Is there a gap in a qutrit chain with the moves 01 ↔ 02 and 11 ↔ 12?

Each site of an infinite chain has the states |0⟩, |1⟩, |2⟩, and H = Σhᵢ, where hᵢ acts on 2 consecutive sites as 2P₁ + P₂ + P₃, with orthogonal projectors on
P₁: 2|01⟩ − 3|02⟩
P₂: |11⟩ + |12⟩
P₃: |22⟩
Bound Δ, the infimum of the positive spectrum over all finite defects and domain walls between zero-energy states.

All bounds are rounded outwards (lower ones down, upper ones up). The percentage width comes from the printed bounds, as does the percentage after “at least”, which is rounded down.

The moves conserve the count N(1) + N(2). Up to period 3, the repeating pattern on which no term acts is 0.

Upper bounds. H maps a finite defect in such patterns only to other shapes and positions of it, and any positive level among these is at least Δ. A search of hundreds of defects for low levels gave these examples:
- …000 1 000… and …000 2 000… form a closed class, which stays in place. On it 13H = [[8,−12], [−12,18]]. Here there is 1 zero mode, and the next level is 2.
- …000 11 000…, …000 21 000…, …000 12 000… and …000 22 000… form a closed class, which stays in place. On it 26H = [[29,−24,13,0], [−24,36,0,0], [13,0,29,−24], [0,0,−24,62]]. Here the lowest level is at most 0.0831005, a root of 169x⁴ − 1014x³ + 1859x² − 1014x + 72.

On 3 sites, h₁+h₂ splits the strings on which it acts into connected classes:
001 002 (and 3 more with this spectrum): [[8,−12], [−12,18]]/13, eigenvalues 0, 2
011 012 021 022: [[29,13,−24,0], [13,29,0,−24], [−24,0,36,0], [0,−24,0,62]]/26, characteristic polynomial 169x⁴ − 1014x³ + 1859x² − 1014x + 72, eigenvalues 0.0831, 0.798, 2.20, 2.92
110 120 (and 1 more with this spectrum): [[1,1], [1,1]]/2, eigenvalues 0, 1
111 112 121 122: [[2,1,1,0], [1,2,0,1], [1,0,1,0], [0,1,0,3]]/2, characteristic polynomial 8x⁴ − 32x³ + 40x² − 16x + 1, eigenvalues 0.0761, 0.617, 1.38, 1.92
220 (and 1 more with this spectrum): 1
222: 2

Lower bounds. Let εₘ be the least nonzero level of m consecutive terms with open ends. Terms more than 1 apart commute, so their products are ≥ 0, and ‖h‖ ≤ 2. Squaring the block and adding its translates, as Knabe did, then gives Δ ≥ (mεₘ − 2)/(m − 1), which no length below makes positive. More flexibly, a semidefinite program makes Σᵢⱼhᵢhⱼ/(m − |i − j|) − γΣhᵢ/m + Y⊗1 − 1⊗Y ≥ 0 on the block, where Y acts on the excited states of m − 1 terms, within each class of strings that they connect. Over all translates Y cancels and only distant products are missing, so H² ≥ γH and Δ ≥ γ.
m | largest matrix | εₘ ≥ | in the class of | unknowns in Y | γ | seconds
2 | 4 | 0.0761 | 111 | 3 | fails (≈ −0.60) | 0.01
3 | 8 | 0.0761 | 1110 | 29 | 0.0831003 | 0.06
4 | 16 | 0.0761 | 11100 | – | not run | 0.02
5 | 32 | 0.0761 | 111000 | – | not run | 0.06
6 | 64 | 0.0761 | 1110000 | – | not run | 0.1
7 | 128 | 0.0761 | 11100000 | – | not run | 0.3
8 | 256 | 0.0761 | 111000000 | – | not run | 1

What mattered at m = 3. Each version of that inequality is limited by a worst block state (uncertified), whose products at distance 0, 1, … add up to about the best γ, in units of its energy. With Y = 0 it has 9, 44, 47% of its energy on successive terms (averaged over degenerate states), whereas Y forces equal shares.
version | % of its energy in the leading parts of h | products by distance | γ
Y = 0 | P₃: 47, P₁: 38, P₂: 15 | 1.378, −1.929, ≈0 | none
no products beyond distance 1 | P₂: 75, P₃: 25 | 1.000, −1.074 | none
full | P₃: 51, P₁: 32, P₂: 17 | 1.3236, −1.2405, ≈0 | 0.0831003

So 0.0831003 ≤ Δ ≤ 0.0831005, a width of under 0.001% of the upper bound. The level ε₈ ≤ 0.0762, with 31, 50, 19, ≈0, ≈0, ≈0, ≈0, ≈0% of its energy on successive terms (averaged over its degenerate states), lies at least 8.3% below Δ: the ends put it inside the bulk gap.